7 repelling beads joined by 8 springs

Classical beads a to g move in three dimensions. Each of the springs ab, af, ag, bc, bf, bg, cd, de has the energy r²/2, and each of the 21 pairs of beads adds −ln r, r being their distance. Springs can cross. Enclose the lowest energy E₀.

Bounds are rounded outwards (lower ones down, upper ones up), the best c down, and energies in other dimensions up. Gaps come from the printed bounds.

For any w > 0, −ln r ≥ m(w) − wr²/2 with m = (1 + ln w)/2, and equality at w = 1/r². Giving each pair a weight w leaves Σ m(w) plus a quadratic form in the positions, with the matrix Ω = L − L(w), where L is the springs' graph Laplacian and L(w) that of the weights. So Ω ⪰ 0 proves E₀ ≥ Σ m(w).

Equal weights. The degrees are 3, 4, 2, 2, 1, 2, 2, and det(λ − L) = λ(λ − 2)(λ − 4)(λ⁴ − 10λ³ + 31λ² − 32λ + 7). Its lowest nonzero root, 0.2955, must cover the eigenvalue 7w of L(w), so w = 0.04221 (rounded down) and E₀ ≥ −22.74.

Paths. There are 8, 6, 4, 3 pairs at graph distances D = 1, 2, 3, 4. Try w = c/D². By Cauchy–Schwarz a pair's r² is at most D times the sum of r² along a shortest path, so it loads each spring there by c/D, shared equally among such paths. The loads, divided by c, are
bc: 1 + 4/2 + 4/3 + 3/4 = 5.0833
cd: 1 + 2/2 + 4/3 + 3/4 = 4.0833
de: 1 + 1/2 + 1/3 + 3/4 = 2.5833
bf bg: 1 + (3/2)/2 + 1/3 + 1/4 = 2.3333
ab: 1 + 1/2 + 1/3 + 1/4 = 2.0833
af ag: 1 + (1/2)/2 = 1.25
Loads up to 1 keep Ω ⪰ 0, so c ≈ 0.1967. The unrounded c gives m ≈ −0.3130, −1.0061, −1.4116, −1.6993 and E₀ ≥ −19.29. Testing Ω directly allows c = 0.2685, for −16.02.

Free weights. E is convex in the Gram matrix of the beads, so its minimum in 6 dimensions is easy to find, and its unrounded distances give the best w, here rounded down.
pairs | D | r | w | m
ab | 1 | 1.305 | 0.587 | 0.2336
af ag | 1 | 1.036 | 0.93 | 0.4637
bc | 1 | 2.491 | 0.161 | −0.4132
bf bg | 1 | 1.478 | 0.457 | 0.1085
cd | 1 | 2.070 | 0.233 | −0.2284
de | 1 | 1.514 | 0.436 | 0.0849
ac | 2 | 3.796 | 0.0694 | −0.8339
bd | 2 | 4.561 | 0.048 | −1.0183
ce | 2 | 3.584 | 0.0778 | −0.7768
cf cg | 2 | 3.709 | 0.0726 | −0.8114
fg | 2 | 2.023 | 0.244 | −0.2053
ad | 3 | 5.866 | 0.029 | −1.2702
be | 3 | 6.075 | 0.027 | −1.3060
df dg | 3 | 5.728 | 0.0304 | −1.2467
ae | 4 | 7.380 | 0.0183 | −1.5004
ef eg | 4 | 7.224 | 0.0191 | −1.4790
Ω has the diagonal 0.436, 2.263, 1.314, 1.193, 0.403, 0.247, 0.247, and exact elimination finds only the positive pivots 0.436, 1.87, 0.983, 0.631, 0.0006, 0.001. So E₀ ≥ −13.164. Weights of 14 digits (<0.01 s) give −13.144890, and with the best of 150 descents in 3D,
−13.144890 ≤ E₀ ≤ −13.144889.

Relative to the spring energy, which the virial theorem fixes at 10.5, the gap is 91% with equal weights, 59% with paths, 27% with the best c and under 0.0001% with free weights. The relaxed optimum spans 2 dimensions (numerically), with Σx² = 54.6, 2.05 along its principal axes. In a ground state the form ½ Σ Ω_ij x_i·x_j of the 14-digit weights can't exceed their gap, 1×10⁻⁶. Past its lowest 3, the eigenvalues of that Ω exceed 0.52, so the squared distances from a plane sum to at most 4×10⁻⁶. In 1D the best found is −12.108.